Temple's bound with a proved gap for a C₈H₈ cation with one triangle in the Hubbard model

The neutral parent is C₈H₈, with the SMILES C=CC=C1C=C1C=C. Its eight carbons, numbered in that order, have one π orbital each, and the eight bonds are 1–2–…–8 and 4–6. The Hamiltonian is H = −Σ tᵢⱼhᵢⱼ + U Σ nᵢ↑nᵢ↓, where hᵢⱼ = Σσ (c†ᵢσ cⱼσ + h.c.) hops along a bond. The hopping tᵢⱼ is 0.9 on 2–3, 4–5, 4–6 and 6–7, and 1.1 on the other bonds, with U = 1.

With seven π electrons and total spin 3/2, this finite lattice model has 1,344 multiplets, with energies E₀ ≤ E₁ ≤ …. We bound E₀ from both sides, using only products of the Hamiltonian with vectors.

Bounds are rounded outwards: lower ones (including Temple's ρ) down, and upper ones (the mean energies) up. Differences and percentages come from the printed numbers.

Temple's inequality says that a state with mean energy m and variance σ² gives E₀ ≥ m − σ²/(ρ − m), provided that m < ρ ≤ E₁. It follows from ⟨(H − E₀)(H − ρ)⟩ ≥ 0. A Ritz value for E₁ is an upper bound, so it can't serve as ρ. But the repulsion is positive, so no level Eⱼ falls as U grows, and at U = 0 all are known. The Hückel levels are −2.3148, −1.4744, −1.0717, −0.2806, 0.7062, 1.0152, 1.6037 and 1.8164. Listing their occupations from the lowest up, the free quartets begin:

level | occupations | energy
E₀ | 22111 | −8.2245
E₁ | 221101 | −7.9155
E₂ | 21211 | −7.8218
E₃ | 212101 | −7.5128
E₄ | 2211001 | −7.3270
E₅ | 22110001 | −7.1143
E₆ | 21121 | −7.0307
E₇ | 12211 | −6.9814
E₈ | 221011 | −6.9287
E₉ | 2121001 | −6.9243
E₁₀ | 211201 | −6.7217
E₁₁ | 21210001 | −6.7116
E₁₂ | 122101 | −6.6724
E₁₃ | 212011 | −6.5260

The free E₁ gives ρ = −7.916, but at U = 1 the best trial state has m = −7.148337, which is above it. So start from E₁₃ ≥ −6.527 and raise U in steps, with the start and the steps planned from the numerical low spectrum up to the final U. Eⱼ ≥ x means that at most j levels lie below x, so finding i of them in a window under x leaves at most j − i below the window, there and at all larger U. Residuals verify each value to 10⁻⁴ (0.03 s in all, without the planning).

U | known | eigenvalues found below that | conclusion
0.1 | E₁₃ ≥ −6.527 | −6.5468, −6.5927, −6.5967 | E₁₀ ≥ −6.597
0.25 | E₁₀ ≥ −6.597 | −6.6199, −6.6287, −6.6694, −6.7321, −6.8038 | E₅ ≥ −6.804
0.4 | E₅ ≥ −6.804 | −6.84594 | E₄ ≥ −6.847
0.6 | E₄ ≥ −6.847 | −6.8502 | E₃ ≥ −6.851
0.8 | E₃ ≥ −6.851 | −6.8698 | E₂ ≥ −6.870
0.9 | E₂ ≥ −6.870 | −6.8788 | E₁ ≥ −6.879

So ρ = −6.879 is valid at U = 1, whereas such a chain from E₆ or E₁₀ is estimated to end near −7.26 or −7.14. The trial states are Lanczos vectors grown from the free ground quartet, which has Σ⟨nᵢ↑nᵢ↓⟩ = 0.1229 + 0.1909 + 0.1882 + 0.1393 + 0.1430 + 0.2142 + 0.1230 + 0.0683 = 1.1898, and so m ≈ −8.2245 + 1×1.1898. The tridiagonal matrix begins with −7.03, −1.89, −1.87, 0.17, 0.95 on its diagonal and 0.67, 2.00, 3.02, 4.18 beside it. Lehmann's bound is Temple's for the vector of the same Krylov space that makes it highest. Widths are shares of the 0.114 that m gains in all.

Lanczos steps | m ≥ E₀ | σ² | ρ − m | Temple | width | Lehmann | width
0 | −7.0345 | 0.449 | 0.1555 | −9.93 | 2540% | −9.93 | 2540%
1 | −7.120 | 0.0644 | 0.241 | −7.39 | 237% | −7.36 | 211%
2 | −7.134 | 0.0286 | 0.255 | −7.25 | 102% | −7.208 | 65%
3 | −7.139 | 0.0177 | 0.260 | −7.208 | 61% | −7.174 | 31%
4 | −7.1436 | 0.00940 | 0.2646 | −7.180 | 32% | −7.160 | 14%
6 | −7.1468 | 0.00319 | 0.2678 | −7.159 | 11% | −7.1515 | 4.1%
8 | −7.1479 | 0.00104 | 0.2689 | −7.1518 | 3.4% | −7.1493 | 1.2%
10 | −7.14823 | 0.000327 | 0.26923 | −7.1495 | 1.1% | −7.14867 | 0.39%
12 | −7.14831 | 0.000068 | 0.26931 | −7.14857 | 0.23% | −7.14843 | 0.11%
15 | −7.148337 | 0.0000115 | 0.269337 | −7.148380 | 0.038% | −7.148354 | 0.015%

Taking E₀ ≈ −7.148337, after two steps the upper bound is off by 0.014 and Temple's by 0.10. The inequality allows the admixed states to sit at ρ, 0.269 above E₀, while their typical excitation energy σ²/(m − E₀) is 0.0286/0.014 ≈ 2.0. The numerical E₁ ≈ −6.778 in place of ρ would narrow Temple's last bracket by a factor of 1.37. Temple's last bound is −7.148380, and Lehmann's best gives −7.148354 ≤ E₀ ≤ −7.148337. This quartet is nondegenerate, with the next at least 0.269337 higher.